Closed-form bounds for a benzenoid C₃₀H₁₈ hydrocarbon of seven rings in the Hubbard model

The molecule is C₃₀H₁₈, with the SMILES c1ccc2cc3c(cc2c1)c1c2ccccc2ccc1c1ccc2ccccc2c13. Its 30 carbons, numbered in that order, have one π orbital each, and the 36 bonds are 1–2–…–10, 11–12–…–30, 1–10, 4–9, 6–30, 7–11, 11–20, 12–17, 21–30 and 24–29. The Hamiltonian is H = −t Σ hᵢⱼ + U Σ nᵢ↑nᵢ↓, where hᵢⱼ = Σσ (c†ᵢσ cⱼσ + h.c.) hops along a bond. Here t = 1 and U = 3, so energies are in units of t.

We bracket E₀, the lowest energy of this finite lattice model with 30 π electrons, from the bond graph and its spectrum. Working figures are rounded, while bounds come from interval arithmetic.

Bounds are rounded outwards (lower ones down, upper ones up), and working figures to the nearest. Gaps and percentages come from the printed bounds.

The graph is bipartite, with the 15 atoms 1, 3, 5, 7, 9, 12, 14, 16, 18, 20, 22, 24, 26, 28 and 30 on one sublattice and 15 on the other, so by Lieb's theorem the ground state has spin 0. Its adjacency matrix A has no zero eigenvalues, and the eigenvalues are ±x, where y = x² solves y¹⁵ − 36y¹⁴ + 576y¹³ − … − 961 = 0. So x = 2.61718, 2.30177, 2.27038, 1.94569, 1.70944, 1.57084, 1.43538, 1.32073, 1.22995, 1.16808, 1, 0.85971, 0.77709, 0.56512 and 0.42190. Dropping the repulsion gives E₀ ≥ −2Σx ≥ −42.387.

At half filling the repulsion equals 1.5Σ(nᵢ − 1)². Shared equally among each atom's bonds, it leaves 36 dimers, whose lowest states are singlets at w/2 − √(w²/4 + 4), with w the mean of 3/degree over the two ends.

degrees | bonds | w | energy ≥
2 and 2 | 11 | 3/2 | −1.3861
2 and 3 | 14 | 5/4 | −1.4704
3 and 3 | 11 | 1 | −1.5616

These add up to −53.0103, worse than dropping the repulsion. Give each atom all of its repulsion and half of each hop. Its d neighbours act as one orbital with hopping √d/2, so that star's lowest energy is 0.75 − √(0.5625 + d). With 18 of degree 2 and 12 of degree 3, E₀ ≥ −18×0.8508 − 12×1.1375 = −28.9644.

Langer and Mattis's bound splits H − 22.5 by spin, into two copies of Tσ + 0.75Σsᵢ(nᵢσ − ½), where Tσ is one spin's hopping and sᵢ = 2nᵢ,−σ − 1 = ±1 is conserved. With s the diagonal matrix of those signs, each is at least −½tr√(A² + 0.5625 − 0.75(As + sA)). Changing sign on one sublattice reverses only the last term, so by concavity it can be dropped:
E₀ ≥ 22.5 − tr√(A² + 0.5625) ≈ 22.5 − 2(2.7225 + 2.4209 + 2.3911 + 2.0852 + 1.8667 + 1.7407 + 1.6195 + 1.5188 + 1.4406 + 1.3881 + 1.2500 + 1.1409 + 1.0800 + 0.9391 + 0.8605) = −26.4292, and the certified bound is E₀ ≥ −26.430.

For upper bounds, let the two spins fill the negative levels of −A with opposite staggered potentials ±Δ. At Δ = 0.8, with ω = √(x² + Δ²), each eigenvalue ±x contributes −x²/ω to the hopping energy and Δ/ω to the total staggered moment.

x | eigenvalues | ω | x²/ω | Δ/ω
2.61718 | 2 | 2.7367 | 2.5029 | 0.2923
2.30177 | 2 | 2.4368 | 2.1742 | 0.3283
2.27038 | 2 | 2.4072 | 2.1413 | 0.3323
1.94569 | 2 | 2.1037 | 1.7995 | 0.3803
1.70944 | 2 | 1.8874 | 1.5483 | 0.4239
1.57084 | 2 | 1.7628 | 1.3998 | 0.4538
1.43538 | 2 | 1.6433 | 1.2538 | 0.4868
1.32073 | 2 | 1.5441 | 1.1297 | 0.5181
1.22995 | 2 | 1.4672 | 1.0311 | 0.5453
1.16808 | 2 | 1.4158 | 0.9637 | 0.5651
1.00000 | 2 | 1.2806 | 0.7809 | 0.6247
0.85971 | 2 | 1.1744 | 0.6293 | 0.6812
0.77709 | 2 | 1.1153 | 0.5414 | 0.7173
0.56512 | 2 | 0.9795 | 0.3260 | 0.8167
0.42190 | 2 | 0.9044 | 0.1968 | 0.8846

The hopping energy is −36.8374, and the moment per atom is m = 0.53671. Each atom's double occupancy is (1 − mᵢ²)/4, and uneven moments only lower the total, so this spin-density wave's repulsion is at most 22.5(1 − m²) ≈ 16.0187, and E₀ ≤ −20.818. A self-consistent unrestricted determinant reaches −20.870, with |n↑ − n↓| = 0.62 (5, 8), 0.59 (3, 10, 16, 18, 19, 22, 23, 25), 0.58 (13, 28), 0.57 (1, 2, 14, 15, 26, 27), 0.49 (11, 30), 0.48 (20, 21), 0.47 (6, 7, 12, 29) and 0.46 (4, 9, 17, 24) on the atoms in brackets.

The free determinant Φ can also be mixed with Σ(nᵢ↑ − ½)(nᵢ↓ − ½)Φ. Φ's bond orders pᵢⱼ = (sign A)ᵢⱼ are 0.595 (1–2), 0.729 (1–10), 0.546 (3–4), 0.582 (4–5), 0.497 (4–9), 0.644 (5–6), 0.501 (6–7), 0.451 (6–30), 0.500 (11–12), 0.597 (11–20), 0.573 (12–13), 0.528 (12–17), 0.713 (13–14), 0.612 (14–15), 0.716 (15–16), 0.565 (16–17), 0.531 (17–18), 0.745 (18–19), 0.547 (19–20) and 0.441 (20–21) up to symmetry. Before rounding, they have Σp⁴ = 5.050 over all pairs and Σp³ = 7.837 over bonds. By Wick's theorem the new state has norm² v = (30 + 2×5.050)/16 = 2.506, and lies (42.387 + 2×7.837)/(4v) = 5.792 above Φ. This two-state mixture has about −19.887 + 2.896 − √(2.896² + 9v), and gives E₀ ≤ −22.553.

A product of singlets puts the six-electron ground state on the hexagons {1, 2, 3, 4, 9, 10}, {6, 7, 11, 20, 21, 30}, {12, 13, 14, 15, 16, 17} and {24, 25, 26, 27, 28, 29} (at most −4.4333 each) and the two-electron one on 18–19 and 22–23 (1.5 − √6.25 = −1.0000 each), and leaves one electron on each of atoms 5 and 8. The other 10 bonds average to zero, so E₀ ≤ −19.733.

With the two-state mixture, −26.430 ≤ E₀ ≤ −22.553, a gap of 17% of that state's binding energy from separate atoms. Redoing the closed-form constructions at other U, with Δ retuned (to 0, the free determinant, for U ≤ 2), gives:

U | E₀ ≥ | ≤ spin-density wave | ≤ two-state mixture | ≤ product of singlets | gap to the best of these
0.5 | −38.850 | −38.636 | −38.742 | −32.631 | 0.28%
1 | −35.720 | −34.886 | −35.291 | −29.527 | 1.2%
2 | −30.519 | −27.386 | −28.781 | −24.109 | 6.0%
4 | −23.170 | −16.500 | −16.453 | −16.331 | 40%
8 | −15.074 | −8.786 | 7.518 | −9.136 | 65%
16 | −8.511 | −4.472 | 55.015 | −4.733 | 80%